Interstitial ordering on the tetragonal lattice of chains, with a hard core, V₄ and V₅

The infinite tetragonal lattice of chains consists of the integer points (x, y, z), with metric R² = 3x² + 3y² + z². Each site has an occupation n = 0 or 1, and H = Σ V nᵢnⱼ, counting each pair once, with couplings labelled by symmetry class. No two particles may form a pair of class 1, 2, 3 or 3′. The particles model guest atoms in the parallel tunnels of a framework, ignoring any lower symmetry of the host.

class | R² | example | pairs per site
1 | 1 | (0,0,0) to (0,0,1) | 1
2 | 3 | (0,0,0) to (1,0,0) | 2
3 | 4 | (0,0,0) to (1,0,1), Δz = ±1 | 4
3′ | 4 | (0,0,0) to (0,0,2), Δz = ±2 | 1
4 | 6 | (0,0,0) to (1,1,0) | 2
5 | 7 | (0,0,0) to (1,0,2), Δz = ±2 | 4

Bound the least energy per site E₀ at each filling θ from 0 to close packing, for (V₄, V₅) = (−3, 2), (4, −1), (4, 1) and (10, −9).

With spatial averages θ = ⟨n⟩ and P = ⟨nᵢnⱼ⟩, the energy per site is E = 2V₄P₄ + 4V₅P₅. An inequality that holds in every state of a small cluster can be averaged over all the cluster's symmetry images. That makes it a linear constraint on these moments in any configuration, periodic or not. Below, a, b, c, … are the values on a cluster's sites, in order, and brackets give the classes of their pairs. Coexisting domains of two structures attain the chord between their points (θ, E). Kanamori's method proves a chord to be E₀ by writing E minus the chord as a sum of nonnegative terms.

For (−3, 2), E = −6P₄ + 8P₅. A search of periodic cells suggests these structures, with moments (θ, P₄, P₅):
I: the empty lattice; (0, 0, 0); E = 0
II: particles only where 3x + 3y + z ≡ 0 mod 6 (6-site cell); (1/6, 1/6, 0); E = −1
III: particles only where 2x + 2y + z ≡ 0 mod 4 (4-site cell); (1/4, 1/4, 1/4); E = 1/2

On the pair a (0,0,0), b (1,1,0) [in class 4], L₁ = ⟨a(1−b)⟩ = θ − P₄ ≥ 0.
Chord I–II is exact, as E + 6θ = 6L₁ + 8P₅ ≥ 0.
On the 6-site cluster a (0,0,0), b (1,0,0), c (0,0,1), d (1,0,1), e (0,0,2), f (1,0,2) [ab, ac, ad, ae, bc, bd, bf, cd, ce, cf, de, df, ef excluded; af, be in class 5], the integer N = a+b+c+d+e+f has ⟨N⟩ = 6θ and ⟨N²⟩ = 6θ + 4P₅, so (N−1)(N−2) ≥ 0 gives L₂ = 1 − 6θ + 2P₅ ≥ 0.
Chord II–III is exact, as E − (18θ − 4) = 6L₁ + 4L₂ ≥ 0.
On (1,0,0), (0,1,0), (0,0,2) [ab in 4; ac, bc in 5], (a+b−c)(a+b−c−1) ≥ 0 gives L₃ = θ + P₄ − 2P₅ ≥ 0.
Also 1/4 − θ = (1/4)L₁ + (1/4)L₂ + (1/4)L₃, so III is close-packed.

So at chemical potential μ the ground state has θ = 1/6 for −6 < μ < 18. A linear program at fixed θ also bounds E₀, starting from the range that the one-site moment leaves each term alone (Fréchet's inequalities). The table gives its bound at the θ of II and III as larger clusters are admitted, and the worst gap there, relative to |E| = 1 of II.

θ | 1/6 | 1/4 | gap
each term alone (Fréchet) | −1 | −3/2 | 200%
plus L on ≤ 3 sites | −1 | −3/2 | 200%
plus L on ≤ 6 sites | −1 | 1/2 | 0

For (4, −1), E = 8P₄ − 4P₅. The candidates are:
I: θ = 0, E = 0
IV: particles only at (0,0,0), with periods (1,0,2), (−1,0,2), (0,2,0) (8-site cell); (1/8, 0, 1/16); E = −1/4
V: particles only where 2x + 3y − z ≡ 0 mod 6 (6-site cell); (1/6, 0, 1/24); E = −1/6
III: θ = 1/4, E = 1

Chord I–IV is exact, as E + 2θ = 2L₃ + 6P₄ ≥ 0.
On a (0,0,0), b (1,0,0), c (0,1,0), d (1,1,0), e (0,0,1), f (1,0,1), g (0,1,1), k (1,1,1), l (0,0,2), add these lines, whose means follow the arrows:
  4l − (a + b + c + d + e + f + g + k) → −4θ
  5bc + ad + ek + fg → 8P₄
  −4(bl + cl) → −8P₅
  ak + bg + cf + de − 4kl → 0, in a further class 5′, with R² = 7
Over 23 allowed states the least sum is −1, so L₄ = 1 − 4θ + 8P₄ − 8P₅ ≥ 0.
Chord IV–V is exact, as E − (2θ − 1/2) = (1/2)L₄ + 4P₄ ≥ 0.
On the sites of L₄, add:
  k − (a + b + c + d + e + f + g) → −6θ
  ad + bc + fg − ek → 2P₄
  bg + cf + de − ak − 2kl → 0, in class 5′
Over 23 allowed states the least sum is −1, so L₅ = 1 − 6θ + 2P₄ ≥ 0.
Chord V–III is exact, as E − (14θ − 5/2) = (1/2)L₄ + 2L₅ ≥ 0.
So θ = 1/8 for −2 < μ < 2 and θ = 1/6 for 2 < μ < 14.

For (4, 1), E = 8P₄ + 4P₅. The candidates are:
I: θ = 0, E = 0
VI: particles only where x + 3y + 2z ≡ 0 mod 6 (6-site cell); (1/6, 0, 0); E = 0
III: θ = 1/4, E = 3

Chord I–VI is exact, as E = 8P₄ + 4P₅ ≥ 0.
Chord VI–III is exact, as E − (36θ − 6) = 2L₂ + 4L₅ ≥ 0.
So θ = 1/6 for 0 < μ < 36. At θ = 1/4 the linear program's bound, with Fréchet's inequalities always kept, drops from 3 to 2 without L₂. No other single L matters there.

For (10, −9), E = 20P₄ − 36P₅. The candidates are:
I: θ = 0, E = 0
IV: θ = 1/8, E = −9/4
III: θ = 1/4, E = −4

Chord I–IV is exact, as E + 18θ = 18L₃ + 2P₄ ≥ 0.
Chord IV–III is exact, as E − (−14θ − 1/2) = 16L₃ + (1/2)L₄ ≥ 0.
So θ = 1/8 for −18 < μ < −14.

The searches whose results were kept took 0.1 s, with candidate clusters and inequalities already listed.